17 + 3 + 1 unequal charges on the sphere S² with the logarithmic repulsion −ln r

21 classical particles lie on the unit sphere in ℝ³: 17 of kind A with charge q = 1, 3 of kind B with charge q = 2 and 1 of kind C with charge q = 4. A pair at chord distance r has the energy qq′ times −ln r. Enclose the lowest total energy E₀.

Bounds are rounded outwards (lower ones down, upper ones up). Unless stated otherwise, gaps come from the printed bounds, and shares of the gap are rounded so that they add up.

With t = x·y = 1 − r²/2, two unit charges have f(t) = −½ ln(2 − 2t). The zonal polynomials of S² are P₁ = t, P₂ = (3t² − 1)/2, P₃ = (5t³ − 3t)/2, P₄ = (35t⁴ − 30t² + 3)/8, … By the addition theorem, Σ_ij z_i z_j P_k(t_ij) ≥ 0 for any weights z.

First take z = q. Then any h = Σ c_k P_k ≤ f with c₁, c₂, … ≥ 0 gives E₀ ≥ [729c₀ − 45h(1)]/2, as Σq = 27 and Σq² = 45. That is the Delsarte–Yudin problem for M = 81/5 ≈ 16.2 equal particles. If their low multipoles vanished, a particle's partners would have Σ t^j = M⟨t^j⟩ − 1, with the uniform average ⟨t^j⟩, that is −1, 4.4, −1, 2.24, −1, 1.3143, … The best h of degree m touches f at the nodes t of their Gauss or Radau rule, with weights w, and proves 22.5 Σ w f. The table uses the unrounded t and w.
m | t (w) | f(t) | lower bound
1 | −0.066 (15.2) | −0.3784 | −129.5
2 | −1 (3.74), 0.239 (11.46) | −0.6931, −0.2097 | −112.5
3 | −0.616 (7.37), 0.452 (7.83) | −0.5866, −0.04559 | −105.31
4 | −1 (1.58), −0.372 (7.4), 0.537 (6.21) | −0.6931, −0.5048, 0.03853 | −103.38
5 | −0.821 (3.61), −0.175 (6.3), 0.579 (5.29) | −0.6462, −0.4273, 0.08649 | −102.75
6 | −1 (0.17), −0.802 (3.56), −0.167 (6.21), 0.581 (5.26) | −0.6931, −0.6409, −0.4236, 0.08783 | −102.74

A single h touches f at the same t for all pairs, whatever their charges. Instead give pairs of the kinds a and b their own h_ab = c_ab + Σ G_k[a, b] P_k ≤ f. If the matrices G_k are positive semidefinite, each multipole term T_k = ½ Σ_ij q_i q_j G_k[a_i, a_j] P_k(t_ij) is nonnegative, and E is a constant plus Σ_pairs qq′(f − h_ab) + Σ T_k. A certificate of degree 3, checked in interval arithmetic, is
h_AA = −0.24551 + 0.634 P₁ + 0.2409 P₂ + 0.0963 P₃
h_AB = −0.24775 + 0.617 P₁ + 0.222 P₂ + 0.0762 P₃
h_AC = −0.25731 + 0.5817 P₁ + 0.1843 P₂ + 0.0477 P₃
h_BB = −0.25161 + 0.6006 P₁ + 0.2048 P₂ + 0.0604 P₃
h_BC = −0.26291 + 0.5661 P₁ + 0.17 P₂ + 0.0378 P₃
The lone C has no pair of its own, and G_k[C, C] = 0.5338, 0.1412, 0.0237. The G_k pass an exact positivity test, with determinants 7.8×10⁻⁹, 4.4×10⁻⁹, 4.3×10⁻¹⁰. The constant is qq′c_ab for each pair, less ½q² Σ_k G_k[a, a] for each particle:
E₀ ≥ 136 × (−0.24551) + 102 × (−0.24775) + 68 × (−0.25731) + 12 × (−0.25161) + 24 × (−0.26291) − 8.5 × 0.9712 − 6 × 0.8658 − 8 × 0.6987 = −104.5257.

Semidefinite programs give the best certificates. The middle columns are the dual optimum's nearest shell with at least 0.05 partners, as t (partners), and are uncertified.
degree | A around A | A around B | A around C | B around B | B around C | lower bound | seconds
1 | −0.012 (16) | −0.052 (17) | −0.144 (17) | −0.094 (2) | −0.19 (3) | −129.2 | 0.1
2 | 0.313 (12.56) | 0.256 (12.04) | 0.119 (11.66) | 0.195 (1.57) | 0.05 (3) | −112.0 | 0.1
3 | 0.543 (8.61) | 0.467 (7.37) | 0.273 (9.74) | 0.386 (2) | 0.185 (1.56) | −104.52 | 0.1
5 | 0.704 (5.27) | 0.591 (4.79) | 0.36 (8.08) | 0.476 (1.71) | 0.231 (1.3) | −101.277 | 0.3
8 | 0.741 (3.89) | 0.627 (5.36) | 0.427 (6.55) | 0.492 (0.59) | 0.272 (1.03) | −100.7836 | 0.6
13 | 0.743 (3.85) | 0.627 (5.17) | 0.429 (7.07) | 0.496 (0.93) | 0.28 (0.54) | −100.7773 | 1.1
22 | 0.743 (3.83) | 0.627 (5.2) | 0.429 (7.15) | 0.496 (0.92) | 0.28 (0.48) | −100.7772 | 2.2

The best of 800 numerical descents (point group Cs) has its nearest pairs in these ranges (up to four in a row).
pairs | t (partners) | energy of all such pairs
A around A | 0.8 to 0.64 (3.88), 0.44 to 0.11 (4.24), 0.03 (0.24), −0.08 to −0.21 (1.53) | −32.579657
A around B | 0.65 to 0.53 (5.67), 0.15 to 0.13 (1.33), 0.04 to −0.13 (3.33), −0.52 to −0.53 (1.33) | −29.072757
A around C | 0.44 to 0.4 (5), −0.19 to −0.23 (5), −0.29 (2), −0.55 (2) | −26.193995
B around B | −0.12 (1.33), −0.2 (0.67) | −4.967511
B around C | 0.32 (2), −0.94 (1) | −7.914468
So −100.7772 ≤ E₀ ≤ −100.7283. Relative to the correlation energy (the 34.67 saved over random positions), the gap is 5.8% with a single h of degree 6, and with matrices 82% at degree 1, 33% at 2, 11% at 3, 1.6% at 5, 0.16% at 8, 0.14% at 13 and 0.14% at 22.

From unrounded values, the last gap comes from f − h on AA pairs (31%), T₈ (13%), f − h on AB pairs (9%), T₇ (8%) and other terms, each no larger (39% in all). In the degree-22 certificate, the top eigenvectors of G₁, G₂, …, times the charges, weight a C 3.54, 2.69, 1.59, 0.41, −0.65, −1.36 times as much as an A, against the charge ratio 4.